Free energy of a sixteen-vertex model on the square lattice

Each edge of the infinite square lattice is empty (0) or carries a bond (1). A vertex has Boltzmann weight 2 with no bond or three bonds; 1 with two bonds in line or four bonds; 3 with two bonds at a right angle; and is otherwise forbidden. Bound κ = lim Z^(1/N), where Z sums these weights on a rectangle of N vertices, with the outgoing edges free. The free energy per vertex is −kT ln κ.

Bounds are rounded outwards (lower ones down, upper ones up), and the gaps between them come from the printed numbers.

Let λₙ and μₙ be the growth factors of Z per row on an open strip and on a cylinder, with rows of n vertices. Building Z column by column instead uses a matrix S that is symmetric, because the weights are mirror symmetric. Rayleigh's principle for S, with half of a strip as trial vector, gives κ^(n−m) ≥ λₙ/λₘ for even m < n, and tr Sⁿ gives κⁿ ≤ μₙ for even n (Calkin–Wilf).

Each growth factor is the top eigenvalue of a transfer matrix T, in which a row stands for the n edges that lead to the next. Rows equivalent under spatial symmetry form one class. Entry (i, j) sums the weights of all rows of class j that can follow one of class i. Rows that are forbidden, or that nothing can follow, are left out.

With no vertices a row is one free edge, so λ₀ = 2.
Strip of 1, on 0, 1: T = [3 8; 8 6], so λ₁ = (9 + √265)/2 ≈ 12.639.
Strip of 2, on 00, 01, 11: T = [5 22 34; 11 43 24; 34 48 18] has the characteristic factor x³ − 66x² − 1471x + 20050, so λ₂ ≈ 81.091.
Cylinder of 2, joined both ways round, on 00, 01, 11: T = [5 4 22; 2 25 14; 22 28 10] has the characteristic factor x³ − 40x² − 459x + 10426, so μ₂ ≈ 45.051.
Strip of 3, on 000, 001, 010, 011, 101, 111: T = [9 34 14 98 43 140; 17 58 49 173 33 102; 14 98 13 74 140 94; 49 173 37 121 102 72; 43 66 140 204 27 72; 140 204 94 144 72 54] maps (20, 24, 24, 29, 29, 35) to (10321, 12452, 12440, 15007, 15023, 18106), so 10321/20 ≤ λ₃ ≤ 12452/24. Numerically, λ₃ ≈ 517.78.
Cylinder of 3, on 000, 001, 011, 111: T = [9 6 93 62; 2 67 102 46; 31 102 107 34; 62 138 102 26] maps (9, 11, 13, 15) to (2286, 2771, 3302, 3792), so 2771/11 ≤ μ₃ ≤ 3302/13. Numerically, μ₃ ≈ 253.13.
Strip of 4, on 0000, 0001, 0010, 0011, 0101, 0110, 0111, 1001, 1011, 1111: T = [17 58 40 158 116 73 394 61 370 586; 29 88 137 236 227 197 733 51 276 420; 20 137 94 260 246 52 282 185 719 404; 79 236 260 631 280 127 503 129 519 306; 58 227 246 280 625 155 515 147 531 282; 73 394 104 254 310 41 214 586 808 290; 197 733 282 503 515 107 371 420 588 216; 61 102 370 258 294 586 840 45 198 306; 185 276 719 519 531 404 588 99 387 216; 586 840 808 612 564 290 432 306 432 162] maps (24, 29, 29, 35, 35, 35, 42, 35, 42, 51) to (79504, 95904, 95830, 115655, 115668, 115593, 139532, 115759, 139616, 168426), so 168426/51 ≤ λ₄ ≤ 139616/42. Numerically, λ₄ ≈ 3311.1.
Cylinder of 4, on 0000, 0001, 0011, 0101, 0111, 1111: T = [17 8 196 80 320 322; 2 147 224 106 511 218; 49 224 457 134 528 158; 40 212 268 343 544 142; 80 511 528 272 497 110; 322 872 632 284 440 82] maps (20, 24, 29, 29, 35, 43) to (33582, 40397, 48769, 48753, 59189, 72858), so 33582/20 ≤ μ₄ ≤ 72858/43. Numerically, μ₄ ≈ 1686.6.

Each eigenvalue lies between a Rayleigh quotient and the largest ratio (Tv)ᵢ/vᵢ of a positive vector (Collatz–Wielandt), and what follows uses those enclosures unrounded, or the exact values. The table skips some odd n, takes the best m, and gives the least gap so far in ln κ over the estimated entropy, Δ ≈ 1.07 per vertex.
n | m | κ ≥ | κ ≤ | gap/Δ | time
1 | 0 | 6.3197 | – | – | <0.01 s
2 | 0 | 6.3675 | 6.7121 | 4.9% | <0.01 s
3 | 2 | 6.3851 | – | 4.7% | <0.01 s
4 | 2 | 6.3899 | 6.4085 | 0.27% | <0.01 s
5 | 4 | 6.3917 | – | 0.25% | <0.01 s
6 | 4 | 6.3922 | 6.3936 | 0.020% | <0.01 s
8 | 6 | 6.39244 | 6.39256 | 0.0018% | <0.01 s
10 | 8 | 6.3924692 | 6.3924781 | 0.00013% | <0.01 s
12 | 10 | 6.39247148 | 6.39247227 | 1.2×10⁻⁵% | 0.04 s
14 | 12 | 6.392471710 | 6.392471781 | 1.0×10⁻⁶% | 0.2 s
15 | 14 | 6.392471727 | – | 7.9×10⁻⁷% | 0.2 s

Parity matters here: λ₂/λ₁ = 6.416 exceeds κ and μ₃^(1/3) = 6.326 is below κ.

Altogether 6.392471727 ≤ κ ≤ 6.392471781, so 1.8551210053 ≤ ln κ ≤ 1.8551210138. With all weights raised to the powers 1 ∓ 0.0002, μ₁₄ gives κ ≤ 6.391466380 and κ ≤ 6.393477375. As ln κ is convex in that power, chords to κ ≥ 6.392471727 bound its slope, the mean log weight per vertex: 0.78641 ≤ ⟨ln w⟩ ≤ 0.78653. So the entropy has 1.06859 ≤ ln κ − ⟨ln w⟩ ≤ 1.06872.